Is the CCSD density matrix that of any state? Cyanogen (NCCN) with C1–C2 at 2.8 Å, (14e, 12o)

The model geometry is linear, with these bond lengths in Å: C1–N1, C2–N2 1.15; C1–C2 1.38. From there C1–C2 is set to 2.8 Å, the pieces moving rigidly. H is the Coulomb Hamiltonian of 14 electrons in the 12 natural orbitals of a ¹Ag CASSCF/def2-SVP solution, with 6 inner orbitals (3 ag, 3 b₁u) kept full. This finite model is defined by its integrals in double precision, and its lower bounds say nothing about the continuum.

Orbitals (D2h labels; main atomic weights):
1 (ag): σ(C–N, C–C); N 2p 59%, N 2s 23%
2 (b₁u): nonbonding σ; N 2p 57%, N 2s 23%
3 (b₂u), 4 (b₃u): π(C–N, C–C); N 2p 54%, C 2p 46%
5 (b₂g), 6 (b₃g): π(C–N); N 2p 55%, C 2p 45%
7 (ag): σ(C1–C2); C 2p 52%, C 2s 35%
8 (b₁u): σ*(C1–C2); C 2p 44%, C 2s 41%
9 (b₂u), 10 (b₃u): π*(C–N); C 2p 54%, N 2p 46%
11 (b₂g), 12 (b₃g): π*(C–N, C–C); C 2p 55%, N 2p 45%

The determinant Φ with occupations |222222200000⟩ lies at −184.1162 hartree. E is H's lowest singlet eigenvalue, in millihartree (mEh) from there, and −E will be called the correlation energy. Which positivity conditions do the CCSD moments break, and does that take the CCSD energy below E?

Energy bounds are rounded outwards (lower ones down, upper ones up), and the Hartree–Fock, MP2, CCSD and CCSD(T) energies towards E. The bounds' gaps, and the percentages that follow, come from the printed numbers.

⟨H⟩ is linear in the one- and two-electron density matrices (the moments), so its minimum under conditions that every state obeys is a lower bound, here certified in interval arithmetic. The minimizing moments are called the optimum. With annihilators a, occupations n = a†a and their total N, ⟨B†B⟩ ≥ 0 for any linear combination B of monomials aa (D), a†a† (Q) or a†a (G). For aaa (T1) or a†aa (T2), the three-electron terms cancel in ⟨B†B + BB†⟩ ≥ 0. The moments are spin-invariant, and obey the sum rules ⟨X(N − 14)⟩ = ⟨XS_z⟩ = 0 for X = 1 or a†a.

Full CI (21,588 ¹Ag functions) gives a state Ψ with the leading weights |222222200000⟩ 0.612, |222222020000⟩ 0.199, |222112200110⟩ 0.011, |221221201001⟩ 0.011, |222221111000⟩ 0.0056, |222212110100⟩ 0.0056. Another singlet lies only about 100 mEh higher, so an optimum may resemble a mixture of states more than Ψ. Ψ proves E ≤ −340.49 and is numerically exact, so a lower bound's gap to that is its own slack. MP2, CCSD (iterated from the CISD amplitudes) and CCSD(T) are floating-point values for the same H, on the restricted Hartree–Fock solution that Φ relaxes to. Its HOMO–LUMO gap is 0.33 hartree. In mEh from Φ, it lies at −3.51, MP2 at −257.11, CCSD at −324.55 and CCSD(T) at −338.50.

The CCSD moments are symmetrized matrix elements between its left (Λ) and right states. They obey the sum rules and give its energy, but since the two states differ, squares need not be positive. Like the optima, they are uncertified. In this selection, n with no arrow counts both spins, and S is an orbital's spin.
rounded mean of | Ψ | CCSD | DQG+T1+T2 | DQG
n₁ | 1.965 | 1.977 | 1.962 | 1.944
n₂ | 1.960 | 1.978 | 1.956 | 1.935
n₃, n₄ | 1.923 | 1.925 | 1.918 | 1.887
n₅, n₆ | 1.921 | 1.924 | 1.916 | 1.881
n₇ | 1.506 | 1.550 | 1.508 | 1.536
n₈ | 0.547 | 0.479 | 0.553 | 0.652
n₉, n₁₀ | 0.085 | 0.081 | 0.090 | 0.103
n₁₁, n₁₂ | 0.082 | 0.078 | 0.086 | 0.097
a†₈↑a†₈↓a₇↓a₇↑ | −0.396 | −0.387 | −0.388 | −0.354
a†₁₀↑a†₁₀↓a₅↓a₅↑ | −0.068 | −0.074 | −0.069 | −0.073
a†₁₂↑a†₁₂↓a₃↓a₃↑ | −0.065 | −0.070 | −0.065 | −0.070
S₉·S₁₂ | −0.015 | −0.016 | −0.016 | −0.032
S₃·S₆ | −0.013 | −0.014 | −0.013 | −0.013

An eigenvalue is the least value of a condition's mean square over B with coefficients of norm 1. For the CCSD moments:
condition | eigenvalue | its operator B
D | −0.00061 | 0.50 a₉↓a₉↑ − 0.50 a₁₀↓a₁₀↑ − 0.49 a₁₁↓a₁₁↑ + 0.49 a₁₂↓a₁₂↑ + …
Q | −0.0019 | 0.73 a†₇↑a†₇↓ + 0.41 a†₈↑a†₈↓ − 0.23 a†₁↑a†₇↓ + 0.23 a†₁↓a†₇↑ − 0.20 a†₅↑a†₅↓ + …
G | −0.0028 | 0.32 a†₅↑a₁₀↑ − 0.32 a†₅↓a₁₀↓ + 0.32 a†₆↑a₉↑ − 0.32 a†₆↓a₉↓ + 0.31 a†₃↑a₁₂↑ + …
T1 | −0.0011 | 0.33 a₉↓a₉↑a₂↑ − 0.33 a₁₀↓a₁₀↑a₂↑ − 0.32 a₁₁↓a₁₁↑a₂↑ + 0.32 a₁₂↓a₁₂↑a₂↑ − 0.31 a₁₂↑a₉↓a₁↑ + …
T2 | −0.015 | 0.52 a†₇↓a₈↓a₈↑ − 0.42 n₈↓a₇↑ − 0.41 n₈↑a₇↑ + 0.39 n₇↓a₇↑ − 0.14 n₉↑a₇↑ + …

CCSD violates D, for example on orbitals 3 [π(C–N, C–C)], 9 [π*(C–N)] and 12 [π*(C–N, C–C)]. Take B₁ = a₃↓a₃↑, B₂ = a₉↓a₉↑ and B₃ = a₁₂↓a₁₂↑.
rounded mean of | Ψ | CCSD
B₁†B₁ = n₃↑n₃↓ | 0.932893 | 0.934798
B₂†B₂ = n₉↑n₉↓ | 0.012481 | 0.010924
B₃†B₃ = n₁₂↑n₁₂↓ | 0.011630 | 0.010164
B₁†B₂ = a†₃↑a†₃↓a₉↓a₉↑ | −0.064832 | −0.063660
B₁†B₃ = a†₃↑a†₃↓a₁₂↓a₁₂↑ | −0.064994 | −0.070202
B₂†B₃ = a†₉↑a†₉↓a₁₂↓a₁₂↑ | 0.010188 | 0.010467
For B = B₁ − 47B₂ + 55B₃, the last column gives ⟨B†B⟩ = 0.934798 + 2209×0.010924 + 3025×0.010164 + 94×0.063660 − 110×0.070202 − 5170×0.010467 = −0.040556, against 9.957080 in Ψ.

CCSD violates Q, for example on orbitals 7 [σ(C1–C2)] and 8 [σ*(C1–C2)]. Take B₁ = a†₈↑a†₈↓ and B₂ = a†₇↑a†₇↓.
rounded mean of | Ψ | CCSD
B₁†B₁ = (1−n₈↑)(1−n₈↓) = 1 − n₈↑ − n₈↓ + n₈↑n₈↓ | 0.6953 | 0.7287
B₂†B₂ = (1−n₇↑)(1−n₇↓) = 1 − n₇↑ − n₇↓ + n₇↑n₇↓ | 0.2269 | 0.2032
B₁†B₂ = a₈↓a₈↑a†₇↑a†₇↓ = a†₇↑a†₇↓a₈↓a₈↑ | −0.3964 | −0.3865
In the last column the cross term's size exceeds the Cauchy–Schwarz limit √(0.7287×0.2032) = 0.3848. For B = B₁ + 2B₂, ⟨B†B⟩ = 0.7287 + 4×0.2032 − 4×0.3865 = −0.0045, against 0.0173 in Ψ.

CCSD violates G, for example on orbitals 4 [π(C–N, C–C)], 7 [σ(C1–C2)], 8 [σ*(C1–C2)] and 11 [π*(C–N, C–C)]. Take B₁ = a†₈↑a₄↑, B₂ = a†₈↓a₄↓ and B₃ = a†₇↑a₁₁↑.
rounded mean of | Ψ | CCSD
B₁†B₁ = n₄↑(1−n₈↑) = n₄↑ − n₄↑n₈↑ | 0.7017 | 0.7282
B₂†B₂ = n₄↓(1−n₈↓) = n₄↓ − n₄↓n₈↓ | 0.7017 | 0.7282
B₃†B₃ = (1−n₇↑)n₁₁↑ = n₁₁↑ − n₇↑n₁₁↑ | 0.0116 | 0.0039
B₁†B₂ = a†₄↑a₈↑a†₈↓a₄↓ = −a†₄↑a†₈↓a₈↑a₄↓ | 0.0000 | 0.0019
B₁†B₃ = a†₄↑a₈↑a†₇↑a₁₁↑ = a†₄↑a†₇↑a₁₁↑a₈↑ | −0.0143 | −0.0223
B₂†B₃ = a†₄↓a₈↓a†₇↑a₁₁↑ = a†₄↓a†₇↑a₁₁↑a₈↓ | −0.0402 | −0.0518
For B = B₁ + 2B₂ + 25B₃, the last column gives ⟨B†B⟩ = 0.7282 + 4×0.7282 + 625×0.0039 + 4×0.0019 − 50×0.0223 − 100×0.0518 = −0.2089, against 6.0235 in Ψ.

The lower bounds L are:
conditions | L | gap over −E | seconds
DQ | −5639.46 | 1556% | 0.4
DQG | −391.15 | 15% | 0.5
DQG+T1 | −365.60 | 7.4% | 1.6
DQG+T1+T2 | −344.89 | 1.3% | 12
Each comes with an identity ⟨H⟩ − L = a sum of squares, which holds for any moments that obey the sum rules. Split by condition, the certificates found give, in mEh:
certificate | moments | D | Q | G | T1 | T2 | rounding | ⟨H⟩ − L
DQ | Ψ | 39.28 | 5259.67 | – | – | – | 0.02 | 5298.97
DQ | CCSD | 35.64 | 5279.28 | – | – | – | −0.01 | 5314.91
DQG | Ψ | 7.90 | 10.64 | 32.11 | – | – | 0.01 | 50.66
DQG | CCSD | 7.57 | 11.35 | 47.68 | – | – | 0.00 | 66.60
DQG+T1 | Ψ | 1.08 | 4.05 | 11.21 | 8.75 | – | 0.02 | 25.11
DQG+T1 | CCSD | 0.79 | 3.98 | 25.19 | 11.09 | – | 0.00 | 41.05
DQG+T1+T2 | Ψ | 0.00 | 0.28 | 1.57 | 0.00 | 2.54 | 0.01 | 4.40
DQG+T1+T2 | CCSD | 0.00 | 0.41 | 8.07 | 0.00 | 11.87 | −0.01 | 20.34

CCSD is at least 15.94 mEh above E (about 4.7% of −E), although no state has its moments. CCSD(T) is at least 1.99 mEh above E (about 0.58% of −E). MP2 is at least 83.38 mEh above E (about 24% of −E).